One electron in F₃C³²⁺, with neighbouring nuclei 0.5 bohr apart

Nuclei of charges 6, 9, 9 and 9 are fixed with the last three 0.5 bohr from the first, along x, −x and y. In atomic units and in the continuum, an electron has h = −∇²/2 − Σ Zₖ/rₖ. Bound its lowest level E.

Final and intermediate bounds are rounded outwards (lower ones down, upper ones up), with their coefficients rounded in the safe direction and distances between nuclei down. Gaps come from the printed bounds.

1. The united atom. With kinetic shares 2/11, 3/11, 3/11, 3/11, h is an average of atoms of charge 33, so E ≥ −33²/2 = −544.5.

2. One function on each nucleus. With K = (κ² − ∇²)/2, each 1/rₖ is K/κ on e^(−κrₖ) and at most K/(2κ) on its K-orthogonal complement (Coulomb Sturmians). In K's inner product their normalized overlap is S = (1 + κd)e^(−κd) at distance d. So h's nth level is at least −κ²/2 if Σ Zₖ + λₙ ≤ 2κ, where λₙ is the nth largest eigenvalue of SₖₗZₗ.
At κ = 21.1, S is at most 0.0004 (d = 0.5), 0.0001 (d = 0.5√2) and 0.0001 (d = 1), and λ₁ is at most the largest row sum with the weights 0.01, 0.72, 0.72, 1:
nucleus 1: 6 + (21.96·0.0004)/0.01 ≤ 6.879
nuclei 2 and 3: 9 + (0.06·0.0004 + 9·0.0001 + 6.48·0.0001)/0.72 ≤ 9.003
nucleus 4: 9 + 0.06·0.0004 + 12.96·0.0001 ≤ 9.002
As 33 + 9.003 ≤ 2·21.1, E ≥ −21.1²/2 ≥ −222.61.

3. A ball around each nucleus. For any vector field F, −∇² ≥ div F − F². Take F outward, of size Z(1 − x²) with x = r/a, in disjoint balls of radius a, and zero outside. In a ball that leaves the potential −W, with W ≤ Z²(1 − x²)²/2 + 2Zx/a + Σ Zₖ/(dₖ − ax), summed over the other nuclei at distances dₖ. That sum is convex, so it lies below its chord. The resulting quartic is convex for x ≥ 0.6, and below that x² − x⁴/2 ≥ 0.82x². Outside the balls the attraction is harmonic, so it peaks on a surface, where it's below W. Hence E ≥ −max W.
Nucleus 1, a = 0.2: the chord runs from 27/0.5 = 54 to 27/0.3 = 90, so
W ≤ 72 + 96x − 36x² + 18x⁴ ≤ max(72 + 0.6·96 − 0.36·29.52, 150) = 150.
Nuclei 2 and 3, a = 0.3: the chord runs from 6/0.5 + 9/0.7071 + 9 ≤ 33.73 to 6/0.2 + 9/0.4071 + 9/0.7 ≤ 64.97, so
W ≤ 74.23 + 91.24x − 81x² + 81x⁴/2 ≤ max(74.23 + 0.6·91.24 − 0.36·66.42, 124.97) = 124.97.
Nucleus 4, a = 0.3: the chord runs from 6/0.5 + 18/0.7071 ≤ 37.46 to 6/0.2 + 18/0.4071 ≤ 74.22, so
W ≤ 77.96 + 96.76x − 81x² + 81x⁴/2 ≤ max(77.96 + 0.6·96.76 − 0.36·66.42, 134.22) = 134.22.
So E ≥ −150.

4. A trial state. Put e^(−s) at nucleus 4, with s = 9r. Its kinetic energy is (1/2)·9², and its potential is 9·v(s), with v = 1/s − (1/s + 1)e^(−2s).
Charge 9 at the centre: v = 1.
Charge 6 at distance 0.5: s = 4.5 and v ≥ 0.22207.
Charge 18 at distance 0.5√2: s ≤ 6.3640 and v ≥ 0.15713.
So E ≤ (1/2)·9² − 9·(9 + 6·0.22207 + 18·0.15713) ≤ −77.94.

Result: −150 ≤ E ≤ −77.94. Relative to the trial state's total binding, 77.94, the gaps are 599% (united atom), 186% (Sturmians) and 92.5% (balls). The nuclei repel by 162/0.5 + 162/(0.5√2) + 81 ≥ 634.10, so the total is at least 484.1, above the −81/2 of separated nuclei.

Second case. Nuclei of charges 6, 9, 9 and 9 are fixed with the last three 1.2 bohr from the first, along x, −x and y.

1. The united atom. As in the last case.

2. A ball around each nucleus.
Nucleus 1, a = 0.48: the chord runs from 27/1.2 = 22.5 to 27/0.72 = 37.5, so
W ≤ 40.5 + 40x − 36x² + 18x⁴ ≤ max(40.5 + 0.6·40 − 0.36·29.52, 62.5) = 62.5.
Nuclei 2 and 3, a = 0.72: the chord runs from 6/1.2 + 9/1.697 + 9/2.4 ≤ 14.06 to 6/0.48 + 9/0.977 + 9/1.68 ≤ 27.07, so
W ≤ 54.56 + 38.01x − 81x² + 81x⁴/2 ≤ max(54.56 + 38.01²/(4·66.42), 52.07) ≤ 60.00.
Nucleus 4, a = 0.72: the chord runs from 6/1.2 + 18/1.697 ≤ 15.61 to 6/0.48 + 18/0.977 ≤ 30.93, so
W ≤ 56.11 + 40.32x − 81x² + 81x⁴/2 ≤ max(56.11 + 40.32²/(4·66.42), 55.93) ≤ 62.23.
So E ≥ −62.5.

3. A trial state. Put e^(−s) at nucleus 4, with s = 9r. Its kinetic energy is (1/2)·9², and its potential is 9·v(s), with v = 1/s − (1/s + 1)e^(−2s).
Charge 9 at the centre: v = 1.
Charge 6 at distance 1.2: s = 10.8 and v ≥ 0.092592.
Charge 18 at distance 1.2√2: s ≤ 15.274 and v ≥ 0.065470.
So E ≤ (1/2)·9² − 9·(9 + 6·0.092592 + 18·0.065470) ≤ −56.10.

Result: −62.5 ≤ E ≤ −56.10. Relative to the trial state's total binding, 56.10, the gaps are 871% (united atom) and 11.4% (balls). The nuclei repel by 162/1.2 + 162/(1.2√2) + 81/2.4 ≥ 264.20, so the total is at least 201.7, above the −81/2 of separated nuclei.

Third case. Nuclei of charges 6, 9, 9 and 9 are fixed with the last three 3 bohr from the first, along x, −x and y.

1. The united atom. As in the last case.

2. A ball around each nucleus.
Nucleus 1, a = 1.35: the chord runs from 27/3 = 9 to 27/1.65 ≤ 16.37, so
W ≤ 27 + 16.26x − 36x² + 18x⁴ ≤ max(27 + 16.26²/(4·29.52), 25.26) ≤ 29.24.
Nuclei 2 and 3, a = 1.65: the chord runs from 6/3 + 9/4.242 + 9/6 ≤ 5.622 to 6/1.35 + 9/2.592 + 9/4.35 ≤ 9.986, so
W ≤ 46.122 + 15.28x − 81x² + 81x⁴/2 ≤ max(46.122 + 15.28²/(4·66.42), 20.902) ≤ 47.01.
Nucleus 4, a = 1.65: the chord runs from 6/3 + 18/4.242 ≤ 6.244 to 6/1.35 + 18/2.592 ≤ 11.39, so
W ≤ 46.744 + 16.06x − 81x² + 81x⁴/2 ≤ max(46.744 + 16.06²/(4·66.42), 22.304) ≤ 47.72.
So E ≥ −47.72.

3. A trial state. Put e^(−s) at nucleus 4, with s = 9r. Its kinetic energy is (1/2)·9², and its potential is 9·v(s), with v = 1/s − (1/s + 1)e^(−2s).
Charge 9 at the centre: v = 1.
Charge 6 at distance 3: s = 27 and v ≥ 0.037037.
Charge 18 at distance 3√2: s ≤ 38.184 and v ≥ 0.026188.
So E ≤ (1/2)·9² − 9·(9 + 6·0.037037 + 18·0.026188) ≤ −46.74.

Result: −47.72 ≤ E ≤ −46.74. Relative to the trial state's total binding, 46.74, the gaps are 1065% (united atom) and 2.1% (balls). The nuclei repel by 162/3 + 162/(3√2) + 81/6 ≥ 105.68, so the total is at least 57.96, above the −81/2 of separated nuclei.